Casimir bounds for Cr₆V₃ as a 9-site fragment of the triangular lattice

Sites 1, 5, 9 are V⁴⁺ (s = 1/2); sites 2, 3, 4, 6, 7, 8 are Cr³⁺ (s = 3/2). H = Σ J Sᵢ·Sⱼ over 16 bonds (model values, cm⁻¹):
J = 20 on 1–2, 1–3, 2–4, 2–5, 3–5, 3–6, 4–5, 4–7, 5–6, 5–7, 5–8, 6–8, 7–9, 8–9
J = 12 on 2–3, 7–8
Bound E₀, the lowest of its 32,768 energies, by splitting H into solvable pieces.

Bounds are rounded outwards (lower ones down, upper ones up). Gaps, the slack and its shares come from the printed numbers.

If H is a sum of pieces, E₀ is at least the sum of their lowest eigenvalues. S(A) sums the spins on the sites A, so S(A)² = Σ s(s+1) + 2Σ Sᵢ·Sⱼ. Two such spins of sizes a and b, coupled to c (written a ⊗ b → c), have S(A)·S(B) = [c(c+1) − a(a+1) − b(b+1)]/2. Images are under the 4 symmetries generated by (2 3)(4 6)(7 8) and (1 9)(2 7)(3 8).

Minimizing each bond, E₀ ≥ −10×20×(1/2)×(3/2 + 1) − 2×12×(3/2)×(3/2 + 1) − 4×20×(3/2)×(3/2 + 1) = −640. That would need S₂·S(1,3,4,5) = −2×1.25 − 2×3.75 = −10, below its minimum −7.5.

A star is a site with some of its neighbours. A linear program shares the couplings among stars:
  14 S₅·S(2,3,4,6,7,8) ≥ −14×(1/2)×(9 + 1) = −70
  6 S₂·S(1,3,4,5) ≥ −6×(3/2)×(4 + 1) = −45; likewise S₃·S(1,2,5,6), S₇·S(4,5,8,9) and S₈·S(5,6,7,9)
  6 S₄·S(2,5,7) ≥ −6×(3/2)×(7/2 + 1) = −40.5; likewise S₆·S(3,5,8)
  14 S₁·S(2,3) ≥ −14×(1/2)×(3 + 1) = −28; likewise S₉·S(7,8)
  8 S₄·S(2,7) ≥ −8×(3/2)×(3 + 1) = −48; likewise S₆·S(3,8)
Pairs in several pieces get their full J: 14 + 6 = 20 on 1–2, 2–5, 4–5; 2×6 = 12 on 2–3; 8 + 2×6 = 20 on 2–4 (and pairs equivalent by symmetry). So E₀ ≥ −70 − 4×45 − 2×40.5 − 2×28 − 2×48 = −483. No weights do better: ⟨Sᵢ·Sⱼ⟩ = −1 on 1–2, 1–3, 7–9, 8–9; −2.625 on 2–3, 7–8; −3 on 2–4, 3–6, 4–7, 6–8; −0.875 on 2–5, 3–5, 5–7, 5–8; −0.75 on 4–5, 5–6 obeys all such inequalities at this energy. But it makes S(1,2,3)² = 8.25 + 2×(−2×1 − 2.625) = −1, below its minimum 0.75.

Adding triangles:
  10 S₅·S(2,3,7,8) ≥ −10×(1/2)×(6 + 1) = −35
  8 S₁·S(2,3) ≥ −8×(1/2)×(3 + 1) = −16; likewise S₉·S(7,8)
  6 S(1,2,3)² ≥ 6×(1/2)×(3/2) = 4.5; likewise S(7,8,9)²
  5 S(2,4,5)² ≥ 5×(1/2)×(3/2) = 3.75; likewise S(3,5,6)², S(4,5,7)² and S(5,6,8)²
  10 S₄·S(2,7) ≥ −10×(3/2)×(3 + 1) = −60; likewise S₆·S(3,8)
Pairs in several pieces get their full J: 12 + 8 = 20 on 1–2; 2×10 = 20 on 2–4, 2–5, 4–5 (and pairs equivalent by symmetry). Subtract the squares' s(s+1) terms, 32×0.75 + 64×3.75 = 264. So E₀ ≥ −35 − 2×16 + 2×4.5 + 4×3.75 − 2×60 − 264 = −427. Bicliques such as S(1,5)·S(2,3) gain nothing.

S(A)², S(B)² and S(A)·S(B) commute, so mixed pieces are solvable too, bonded or not:
  1.3 S₂·S(1,3,4,5) + 0.275 S(1,3,4,5)² is least at 3/2 ⊗ 3 → 3/2: 1.3×(−6) + 0.275×12 = −4.5 [4 images]
  3.1 S(2,5)·S(1,3,4) + 3.475 S(2,5)² + 0.45 S(1,3,4)² is least at 2 ⊗ 7/2 → 3/2: 3.1×(−9) + 3.475×6 + 0.45×15.75 = 0.0375 [4 images]
  −1.45 S₄·S(1,3,5) + 0.7 S(1,3,5)² is least at 3/2 ⊗ 3/2 → 3: −1.45×2.25 + 0.7×3.75 = −0.6375 [4 images]
  15.6 S₄·S(2,5,7) + 3.35 S(2,5,7)² is least at 3/2 ⊗ 5/2 → 1: 15.6×(−5.25) + 3.35×8.75 = −52.5875 [2 images]
  12.75 S₁·S(2,3) + 1.6 S(2,3)² is least at 1/2 ⊗ 1 → 1/2: 12.75×(−1) + 1.6×2 = −9.55 [2 images]
  −10.1 S₁·S₅ ≥ −10.1×(1/2)×(1/2) = −2.525; likewise S₅·S₉
  −6.7 S₂·S₇ ≥ −6.7×(3/2)×(3/2) = −15.075; likewise S₃·S₈
Pairs in several pieces get their full J: 12.75 + 3.1 + 1.4 + 1.3 + 0.9 + 0.55 = 20 on 1–2; 0.9 + 0.55 − 1.45 = 0 on 1–4, 2–6; 2×3.1 + 2×1.4 + 2×0.55 − 10.1 = 0 on 1–5; 3.2 + 2×3.1 + 2×1.3 = 12 on 2–3; 15.6 + 3.1 + 1.3 = 20 on 2–4; 6.95 + 6.7 + 3.1 + 1.4 + 1.3 + 0.55 = 20 on 2–5; 6.7 − 6.7 = 0 on 2–7; 15.6 + 2×3.1 + 2×0.55 − 2×1.45 = 20 on 4–5 (and pairs equivalent by symmetry). Subtract the squares' s(s+1) terms, 42.3×3.75 + 30.2×0.75 = 181.275. So E₀ ≥ −4×4.5 + 4×0.0375 − 4×0.6375 − 2×52.5875 − 2×9.55 − 2×2.525 − 2×15.075 − 181.275 = −361.15.

Any state's mean energy bounds E₀ from above. A collinear state with 2, 6, 7 down frustrates 1–3, 3–5, 4–5, 5–8, 8–9 and gives −4×45 − 2×27 − 5×15 + 5×15 = −234. In a coupled state Sᵢ acts as gᵢS(A) (projection theorem), with g = 1 at first. Joining A to B adds the energy K times the product S(A)·S(B), where K = Σ J gᵢgⱼ over the bonds between them:
  Align S(1,5,9) to 3/2: g = 1/3.
  Align S(2,7) to 3: g = 1/2.
  Align S(3,8) to 3: g = 1/2.
  S(2,7) with S₄, 3 ⊗ 3/2 → 3/2: product (3.75 − 12 − 3.75)/2 = −6, K = 2×20×(1/2) = 20, energy −120; g scales by (12 − 6)/3.75 = 8/5 and −3/5.
  S(3,8) with S₆, 3 ⊗ 3/2 → 3/2: product (3.75 − 12 − 3.75)/2 = −6, K = 2×20×(1/2) = 20, energy −120; g scales by (12 − 6)/3.75 = 8/5 and −3/5.
  S(2,4,7) with S(3,6,8), 3/2 ⊗ 3/2 → 2: product (6 − 3.75 − 3.75)/2 = −0.75, K = 2×12×(4/5)×(4/5) = 15.36, energy −11.52; g scales by 1/2 and 1/2.
  S(1,5,9) with S(2,3,4,6,7,8), 3/2 ⊗ 2 → 1/2: product (0.75 − 3.75 − 6)/2 = −4.5, K = 8×20×(1/3)×(2/5) + 2×20×(−3/10)×(1/3) = 52/3, energy −78.
So E₀ ≤ −2×120 − 11.52 − 78 = −329.52, with S = 1/2.

method | certified E₀ | relative gap to −338.96
16 bonds | ≥ −640.00 | 89%
+ 111 stars | ≥ −483.00 | 42%
+ 8 triangles | ≥ −427.00 | 26%
+ 8 bicliques | ≥ −427.00 | 26%
20 pieces as above | ≥ −361.15 | 6.5%
best mixed pieces found (0.3 s) | ≥ −354.95 | 4.7%
SDP, ⟨O†O⟩ ≥ 0 for O linear in the spins (13 moments, <0.1 s) | ≥ −452.17 | 33%
SDP, O quadratic (171 moments, <0.1 s) | ≥ −344.78 | 1.7%
collinear | ≤ −234.00 | 31%
coupled | ≤ −329.52 | 2.8%
diagonalization (blocks ≤ 906, 0.8 s) | −338.97 to −338.96 | 0

Uncertified ⟨Sᵢ·Sⱼ⟩, averaged over images, in the ground state (coupled state in brackets): −0.60 (−0.60) on 1–2, −1.16 (−0.48) on 2–3, −2.92 (−3.00) on 2–4, −0.51 (−0.60) on 2–5, 0.28 (0.45) on 4–5. The last split's slack, −338.96 + 361.15 = 22.19, divides among its pieces by how far their means in that state (from unrounded correlations) exceed their minima:
piece | mean | minimum | share with images
3.1 S(2,5)·S(1,3,4) + 3.475 S(2,5)² + 0.45 S(1,3,4)² | 2.05 | 0.0375 | 36%
12.75 S₁·S(2,3) + 1.6 S(2,3)² | −7.03 | −9.55 | 23%
1.3 S₂·S(1,3,4,5) + 0.275 S(1,3,4,5)² | −3.83 | −4.5 | 12%
−1.45 S₄·S(1,3,5) + 0.7 S(1,3,5)² | 0.03 | −0.6375 | 12%
15.6 S₄·S(2,5,7) + 3.35 S(2,5,7)² | −51.67 | −52.5875 | 8%
−6.7 S₂·S₇ | −14.28 | −15.075 | 7%
−10.1 S₁·S₅ | −2.38 | −2.525 | 1%
Rounding makes the shares total 99%.

Diagonalization finds S = 1/2 for the ground state. It puts other total spins, led by 3/2, above −325.27, so at least 13.69 cm⁻¹ higher.